Consistent marginals for a spin-½ chain of period two with XIX, YIY and ZZ terms

Each cell n ∈ ℤ has two spins ½, with Pauli matrices (Xₙ, Yₙ, Zₙ) and (X′ₙ, Y′ₙ, Z′ₙ), and

H = Σₙ [−X′ₙX′ₙ₊₁ + 1.5 YₙYₙ₊₁ + 0.5 Z′ₙZₙ₊₁].

Bound the ground-state energy per cell, e, by requiring a cluster's density matrix to look translation invariant.

Gaps and percentages come from the printed, rounded numbers.

On the consecutive sites 1, 1′, 2, 2′, 3, 3′, 4 (written 1…4), sharing each term equally among its copies gives

K = −(1/2) (X′₁X′₂ + X′₂X′₃) + (1/2) (Y₁Y₂ + Y₂Y₃ + Y₃Y₄) + (1/6) (Z′₁Z₂ + Z′₂Z₃ + Z′₃Z₄),

whose translates add up to H. The sectors of K begin at −2.53016 for even parity of the number of steps down from all spins up and −2.53016 for odd. So e ≥ −2.53016 (bounds are verified and rounded outwards). Averaged over translations, the true state has the same reduced density matrix (marginal) on sites 1…3 and on 2…4, and minimizing ⟨K⟩ under that condition raises the bound to −2.52538. To see what matters, each row below requires one more operator to have the same mean on all its copies in the cluster. Each was picked for its gain and simplicity, from up to 13 tried at that step.

operator | copies' means in the previous optimal density matrix | e ≥ | part of the full gain so far
YₙYₙ₊₂ | 0.996, 0.980 | −2.52584 | 90%
Z′ₙZₙ₊₁ | −0.087, −0.111, −0.116 | −2.52540 | 99.6%

The multipliers of these conditions add terms that cancel between translates. Rounded, they give the certificate

K′ = −0.5 X′₁X′₂ − 0.5 X′₂X′₃ + 0.5 Y₁Y₂ + 0.5 Y₂Y₃ + 0.5 Y₃Y₄ + 0.2 Z′₁Z₂ + 0.15 Z′₂Z₃ + 0.15 Z′₃Z₄ + 0.45 Y₁Y₃ − 0.45 Y₂Y₄.

The sectors of K′ begin at −2.525444 for even parity and −2.525444 for odd. So e ≥ −2.52545. The last row's −2.52540 uses the multipliers before rounding, and the full −2.52538 uses all the conditions, in separate certificates.

Matrix-product states of bond dimension χ give e ≤ −2.49999 (χ = 2) and −2.52506 (χ = 4 to 32). The best product state found has −2.50000, so the correlation energy is about 0.02506. The table's three lower bounds impose no condition, equal means for the terms of H, and equal marginals. The gap from the third to −2.52506 is given relative to the correlation energy.

best cluster tried of each length | states | no condition | terms of H | marginals | gap | time
1…2′ | 16 | −2.550 | −2.550 | −2.550 | 99.5% | 0.4 s
1…3 | 32 | −2.5308 | −2.5276 | −2.5276 | 10% | 0.03 s
1…3′ | 64 | −2.5337 | −2.5276 | −2.5276 | 10% | 0.04 s
1…4 | 128 | −2.53016 | −2.52538 | −2.52538 | 1.3% | 0.1 s
1…4′ | 256 | −2.5308 | −2.52538 | −2.52538 | 1.3% | 0.8 s

Hence −2.52538 ≤ e ≤ −2.52506. The lower bound comes from the marginals on sites 1…4′, by a separate certificate that is not printed. On sites 1…4′, operators outside H add nothing to the digits of −2.52538.

uncertified mean | optimum on 7 spins | on 8 | trial state
X′ₙX′ₙ₊₁ | 0.990 | 0.990 | 0.990
YₙYₙ₊₁ | −0.990 | −0.990 | −0.990
Z′ₙZₙ₊₁ | −0.103 | −0.103 | −0.101
YₙYₙ₊₂ | 0.989 | 0.989 | 0.990

The optimum has entropy 2.00 bits on sites 1…4 but 2.03 on 1…3, a drop that no translation-invariant state can have. On 1…4′ the drop is 0.047 bits.

With coefficient g on O = Z′ₙZₙ₊₁, equal marginals within sites 1…4 and freshly optimized trial states with χ ≤ 16 give:

g | e ≥ | e ≤ | product state | gap | ⟨O⟩ at the optimum | in the trial state
0.25 | −2.506274 | −2.506253 | −2.500000 | 0.34% | −0.050 | −0.050
0.5 | −2.52538 | −2.52506 | −2.50000 | 1.3% | −0.103 | −0.101
0.75 | −2.5582 | −2.5565 | −2.5000 | 3.0% | −0.160 | −0.152
1 | −2.6058 | −2.6010 | −2.5000 | 4.8% | −0.222 | −0.204
1.5 | −2.752 | −2.730 | −2.500 | 9.6% | −0.365 | −0.316